Positive kernels for the spin-1 chain with Heisenberg couplings 1/r⁶ and short-range biquadratic bonds

Each site n ∈ ℤ has a spin Sₙ of length 1 (ħ = 1), and

H = Σₙ Σᵣ J(r) Sₙ·Sₙ₊ᵣ + Σₙ [0.25 (Sₙ·Sₙ₊₁)²],

with J(r) = 1/r⁶ for every r ≥ 1. Bound the ground-state energy per site, e, with no cut-off on the range.

Bounds are rounded outwards (lower ones down, upper ones up), and each term of a lower bound, such as the self-energy, is rounded down. Gaps and percentages come from the printed numbers.

For a block of ℓ adjacent spins with total spin T, let Q(ℓ) = T² ≥ 0. Summed over positions, it holds each pair at distance r < ℓ with weight 2(ℓ − r), and each Sₙ² with weight ℓ. Since J = 1, 1/64, 1/729, 1/4096, 1/15625, 1/46656, … is convex, the numbers a(ℓ) = [J(ℓ − 1) − 2J(ℓ) + J(ℓ + 1)]/2 are positive: a(4) ≈ 0.000474, a(5) ≈ 0.0000688, a(6) ≈ 0.0000148, a(7) ≈ 4.12×10⁻⁶, …. Per site, the sum of a(ℓ)Q(ℓ) over ℓ ≥ 4 is ½G(0) Sₙ² + Σᵣ G(r) Sₙ·Sₙ₊ᵣ, where G equals J for r ≥ 3 and continues inwards along a straight line, G(2) = 7463/2985984, G(1) = 1805/497664 and G(0) = 14197/2985984. G is called a positive kernel because this operator is nonnegative.

Taking that operator out of H leaves J − G = 495859/497664 at r = 1 and 39193/2985984 at r = 2, the short-range terms, and the self-energy −(14197/5971968) Sₙ² = −14197/2985984. Apart from that constant, this is the sum of the translates of

K = (495859/995328) (S₁·S₂ + S₂·S₃) + (39193/2985984) S₁·S₃ + (1/8) [(S₁·S₂)² + (S₂·S₃)²],

and so at least K's lowest level per site. The sectors of K begin at −0.759 for total spin 0 (1 multiplet), −0.84491 for 1 (3), −0.235 for 2 (2) and 1.259 for 3 (1). So e ≥ −0.845 − 0.0048 = −0.8498.

A matrix-product state of bond dimension 24, with blocks of over 49 spins bounded piecewise by Cauchy–Schwarz, gives e ≤ −0.83004. It has ⟨Q(4)⟩ = 1.45, ⟨Q(5)⟩ = 1.54, ⟨Q(6)⟩ = 1.49, ⟨Q(7)⟩ = 1.52 and ⟨Q(12)⟩ = 1.51. Its Σ a(ℓ)⟨Q(ℓ)⟩ over 4 ≤ ℓ ≤ 49 is 0.00082, which is 4% of the gap from −0.83004 down to −0.8498.

Using only blocks with ℓ ≥ 6 gives G(0), …, G(4) ≈ 0.000277, 0.000234, 0.000192, 0.000149, 0.000107, so J − G ≈ 0.9998, 0.0154, 0.0012, 0.0001. Sharing each remaining term unevenly among its copies on five spins gives

K = 0.12 S₁·S₂ + 0.375 S₂·S₃ + 0.3798 S₃·S₄ + 0.125 S₄·S₅ − 0.005 S₁·S₃ + 0.0254 S₂·S₄ − 0.005 S₃·S₅ + 0.0006 S₁·S₄ + 0.0006 S₂·S₅ + 0.0001 S₁·S₅ + 0.03 (S₁·S₂)² + 0.095 (S₂·S₃)² + 0.095 (S₃·S₄)² + 0.03 (S₄·S₅)².

The lowest sectors of K begin at −0.822 for total spin 0, −0.8338 for 1, −0.663 for 2 and −0.432 for 3. So e ≥ −0.8338 − 0.0003 (self-energy) − 0.0003 (rounding of the couplings) = −0.8344.

Below, couplings that fit in a cluster are bounded by minimizing over density matrices with equal left and right marginals. The longer ones are each set to their least value, −2 J(r), or absorbed in a kernel that equals J at those distances. It is the straight line, or an optimized one that may hold any squares of weighted sums of 25 adjacent spins. A gap is the distance to −0.83004 as a fraction of that bound's depth below the infinite-temperature energy of 1/3.

spins | ΣJ beyond the cluster | bond by bond | gap | straight line | gap | optimized | gap | its time
3 | 0.0017 | −0.852 | 1.9% | −0.8497 | 1.7% | −0.8495 | 1.7% | 0.08 s
4 | 0.00035 | −0.851 | 1.8% | −0.8497 | 1.7% | −0.8495 | 1.7% | 0.1 s
5 | 0.00010 | −0.8341 | 0.35% | −0.8340 | 0.34% | −0.8340 | 0.34% | 0.1 s
6 | 0.000038 | −0.8341 | 0.35% | −0.8340 | 0.34% | −0.8340 | 0.34% | 0.3 s
7 | 0.000017 | −0.83100 | 0.083% | −0.83097 | 0.080% | −0.83097 | 0.080% | 4 s

Altogether −0.83097 ≤ e ≤ −0.83004. The lower bound comes from the table's optimized entry for seven spins, by a separate certificate that is not printed. On seven spins the treatment of the far bonds hardly matters. The kernels there, and the uncertified means of Sₙ·Sₙ₊ᵣ, are:

r | J | straight-line G | optimized G | mean with the optimized G | in the trial state
0 | – | 0.0000413 | 0.0000460 | – | –
1 | 1.0 | 0.0000366 | 0.0000432 | −1.370 | −1.363
2 | 0.016 | 0.0000319 | 0.0000383 | 0.569 | 0.538
3 | 0.0014 | 0.0000272 | 0.0000326 | −0.332 | −0.265
4 | 0.00024 | 0.0000226 | 0.0000265 | 0.267 | 0.137
5 | 0.000064 | 0.0000179 | 0.0000203 | −0.332 | −0.074
6 | 0.000021 | 0.0000132 | 0.0000142 | 0.569 | 0.041